Bounds on the magnetization of the ionic Hubbard model on the diamond chain at n = 1

Spin-½ electrons move on an infinite one-dimensional lattice with sites A, B and C in each cell. Each cell's bonds, with the far end's cell offset in brackets, are A–B, A–C, B–A(1), C–A(1). Coordination numbers are 4 for A, and 2 for B and C.

  H = −Σ_bonds t T_ij + Σ_sites [(U/2) q_i² + ε q_i],

with T_ij = Σ_σ (c†_iσ c_jσ + h.c.) and q_i = n_i − 1. Here t = 1 and U = 5; ε = 0.5 on A; ε = −0.5 on B and C. There is n = 1 electron per site. Let m be twice the total Sᶻ per site, and e(m) the lowest energy per site at that m. How large can m be in a ground state, with and without a field term −b m?

Bounds are rounded outwards (lower ones down, upper ones up), the lines' intercepts down and trial values Φ up; a tiny safety margin can shift even round values. Percentages come from the printed numbers, and the percentage of saturation is rounded up.

Lower bounds come from Anderson's argument. In a symmetry-averaged state equivalent terms have equal means, so one cell of H − μ Σ q_i − 2bSᶻ has the same mean as any cluster operator h with the same total coefficient for each type of term. That mean is at least the lowest level of h over all particle numbers. The equivalent sites are B ~ C. The coefficients are optimized on the sites A0 B0 C0 A1, and then on A0 B0 C0 A1 B1 C1 A2 B2, there with T_ij and S_i·S_j allowed on further pairs (S_i the spin at i), in 38 s a point. Sites are named by position, so B1 is site B of cell 1. Upper bounds are from matrix-product states of bond dimension up to 56. The gap between the two is given relative to the energy 0.5431 that the lowest trial state gains over uncorrelated sites, filled at random so as to minimize just the on-site terms. These have energy 0.

At m = 1/9, with sites numbered from 1 as listed, the coefficients on four sites, at μ = −1.21 and b = 0.1, round to
  h = −4(T_12 + T_13 + T_24 + T_34)/4 + 2.5(q_1² + q_4²)/2 + 5(q_2² + q_3²)/2 + 1.71(q_1 + q_4)/2 + 1.42(q_2 + q_3)/2 − 0.2(Sᶻ_1 + Sᶻ_4)/2 − 0.4(Sᶻ_2 + Sᶻ_3)/2.
With 0, 1, 2, … electrons the lowest levels are about 4.37, 1.08, −1.46, −2.193, −2.195, −0.51, 1.74, 5.82, 10.63. The proved minimum gives e ≥ [−2.1947 + 0.1 × 1/3]/3 ≥ −0.7205.

At m = 7/9, the coefficients on four sites, at μ = −1.024 and b = 1.397, round to
  h = −4(T_12 + T_13 + T_24 + T_34)/4 + 2.5(q_1² + q_4²)/2 + 5(q_2² + q_3²)/2 + 1.524(q_1 + q_4)/2 + 1.048(q_2 + q_3)/2 − 2.794(Sᶻ_1 + Sᶻ_4)/2 − 5.588(Sᶻ_2 + Sᶻ_3)/2.
The levels are about 4.93, 0.37, −3.00, −4.191, −4.191, −2.80, −0.09, 4.33, 10.07. The proved minimum gives e ≥ [−4.1911 + 1.397 × 7/3]/3 ≥ −0.3105.

The table's other lower bounds, including all those on 8 sites, come from separate certificates that are not shown. Unless stated otherwise, what follows uses the better lower bound in each row. Full polarization is m = 1. Each certificate holds at every m, as a line of slope b below e(m).
m | lower bound, 4 sites | lower bound, 8 sites | upper bound | gap | the better bound's line
0 | −0.7256 | −0.5695 | −0.5420 | 5.1% | −0.5695
1/9 | −0.7205 | −0.5695 | −0.5422 | 5.0% | −0.5695
1/3 | −0.6773 | −0.5695 | −0.5431 | 4.9% | −0.5802 + 0.032m
5/9 | −0.6156 | −0.4786 | −0.4426 | 6.6% | −0.9153 + 0.786m
2/3 | −0.4657 | −0.3798 | −0.3557 | 4.4% | −1.0258 + 0.969m
7/9 | −0.3105 | −0.2639 | −0.2474 | 3.0% | −1.1872 + 1.187m
The fully polarized state is a single product state, with e(1) = 0 exactly.

Without a field, no line may lie above a trial energy at the ground state's m. Here the state with m = 1/3 reaches −0.5431, so m ≤ (−0.5431 + 0.9153)/0.786 ≤ 0.48. That is 48% of saturation at most. By convexity and spin reversal e(0) is the minimum, so full polarization costs at least 0.0000 + 0.5431 = 0.5431 and at most 0.0000 + 0.5695 = 0.5695 per site. To beat the state with m = 7/9, saturation needs b ≥ (0.0000 + 0.2474)/(2/9) ≥ 1.113.

In a field, m minimizes e − bm. A line a + sm and a trial value Φ of e − bm then require a + (s − b)m ≤ Φ.
  At b = 0.2 the state with m = 1/3 reaches −0.6097, so m ≥ (−0.6097 + 0.5695)/(0 − 0.2) ≥ 0.20 and m ≤ (−0.6097 + 0.9153)/(0.786 − 0.2) ≤ 0.53.
  At b = 0.5 the state with m = 5/9 reaches −0.7203, so m ≥ (−0.7203 + 0.5695)/(0 − 0.5) ≥ 0.30 and m ≤ (−0.7203 + 1.0258)/(0.969 − 0.5) ≤ 0.66.
  At b = 0.7 the state with m = 5/9 reaches −0.8314, so m ≥ (−0.8314 + 0.5802)/(0.032 − 0.7) ≥ 0.37 and m ≤ (−0.8314 + 1.0258)/(0.969 − 0.7) ≤ 0.73.
  At b = 0.9 the state with m = 2/3 reaches −0.9557, so m ≥ (−0.9557 + 0.5802)/(0.032 − 0.9) ≥ 0.43 and m ≤ (−0.9557 + 1.1872)/(1.187 − 0.9) ≤ 0.81.

Convexity also brackets the field that holds a given m between chords (lower limits under 0.01 are left out):
  m = 1/9: b ≤ (−0.5431 + 0.5695)/(2/9) ≤ 0.12
  m = 1/3: b ≤ (−0.4426 + 0.5695)/(2/9) ≤ 0.58
  m = 5/9: b ≥ (−0.4786 + 0.5431)/(2/9) ≥ 0.29 and b ≤ (−0.2474 + 0.4786)/(2/9) ≤ 1.05
  m = 2/3: b ≥ (−0.3798 + 0.4426)/(1/9) ≥ 0.56 and b ≤ (0.0000 + 0.3798)/(1/3) ≤ 1.14
  m = 7/9: b ≥ (−0.2639 + 0.3557)/(1/9) ≥ 0.82 and b ≤ (0.0000 + 0.2639)/(2/9) ≤ 1.19